The spin of four strongly repelling electrons on an eight-dot piece of the triangular lattice

The dots, with one orbital each, lie on a triangular grid:

 1   2   3   4
   5   6   7   8

The 13 nearest-neighbour bonds are 1–2–3–4, 5–6–7–8, 1–5, 2–5, 2–6, 3–6, 3–7, 4–7 and 4–8. The Hamiltonian is H = −t Σ hᵢⱼ + U Σ nᵢ↑nᵢ↓, where hᵢⱼ = Σσ (c†ᵢσ cⱼσ + h.c.) hops along a bond. Here t = 1, so energies are in units of t.

This finite Hubbard model holds four electrons, and E(S) is its lowest energy with total spin S. Which spin does the ground state have at large U, and from which U on can that be proved?

Each U that suffices for the proof is rounded up, as are bounds marked ≤. Ratios come from the printed numbers.

The one-electron levels are −3.47735, −2.11491, −0.44807, 0.25410, 1 (twice), 1.86081 and 1.92542. The fully polarized state fills the lowest four, for an energy of −5.7862 at any U. Let T be the hopping, P project on states with no doubly occupied dot, and Q = 1 − P. At U = ∞ only PTP is left.

S | multiplets in P | in Q | lowest of T | lowest of PTP
0 | 140 | 196 | −11.1845 | −7.4181
1 | 210 | 168 | −9.5177 | −6.8414
2 | 70 | 0 | −5.7862 | −5.7862

The singlet wins at U = ∞, and since that state feels no repulsion, its energy E* ≈ −7.4181 is an upper bound at every U. For another spin, let γ be the height of PTP above E*, and κ the depth of T below E*, so that Q(H − E*)Q ≥ U − κ. With B = QTP, the Schur complement shows that this spin lies above E* once U > κ + ‖B(PTP − E*)⁻¹B†‖, and more crudely once U > κ + ‖B‖²/γ. For S = 1 the crude value is about 2.0996 + 16.18/0.5767. Keeping all of QHQ gives the exact U at which the spin passes E*. Each value is rounded up and verified (0.1 s in all), and covers every larger U. S = 2 has no states in Q, and stays above E*.

S | κ | γ | ‖B‖² | U that suffices: crude | with the resolvent | with all of QHQ
1 | 2.0996 | 0.5767 | 16.18 | 30.2 | 26.5 | 20.6

So the ground state is a singlet for every U ≥ 20.6. The crude test asks for 1.47 times that, and the resolvent for 1.29 times. The singlet's own energy is lower at finite U, and an upper bound found at one U holds for all smaller U. Using it in place of E* extends the proof a step at a time.

from U | E(0) ≤ | first other spin to reach it | proved down to U
20.6 | −8.2239 | 1 | 5.94
5.94 | −9.3492 | 1 | 0.5
0.5 | −10.9378 | none | 0

Together these prove S = 0 for all U ≥ 0. Uncertified values of E(S) − E*, for the spins that depend on U, are:

U | S = 0 | S = 1
1 | −3.296 | −1.773
2 | −2.910 | −1.502
5 | −2.107 | −0.931
10 | −1.405 | −0.429
20 | −0.826 | −0.014
50 | −0.364 | 0.316
100 | −0.188 | 0.442

Other electron numbers N < 8 go the same way.

N | E* | other S | κ | γ | ‖B‖² | U with the resolvent | with all of QHQ
2 | −5.9436 (S = 0) | 1 | −0.3513 | 0.3513 | 0.00 | 0 | 0
3 | −7.0957 (S = 1/2) | 3/2 | −1.0554 | 1.0554 | 0.00 | 0 | 0
5 | −6.5858 (S = 1/2) | 3/2 | 2.6778 | 0.6905 | 16.33 | 23.9 | 18.3
5 | the same | 5/2 | −1.7996 | 1.7996 | 0.00 | 0 | 0
6 | −5.1637 (S = 0) | 1 | 6.2148 | 0.1356 | 25.16 | 183 | 175
6 | the same | 2 | 3.0999 | 0.7007 | 15.82 | 23.1 | 17.6
6 | the same | 3 | −1.3775 | 1.3775 | 0.00 | 0 | 0
7 | −2.9072 (S = 1/2) | 3/2 | 7.4713 | 0.0585 | 22.87 | 367 | 359
7 | the same | 5/2 | 4.3564 | 0.1910 | 15.09 | 82.6 | 77.1
7 | the same | 7/2 | −0.9818 | 0.9818 | 0.00 | 0 | 0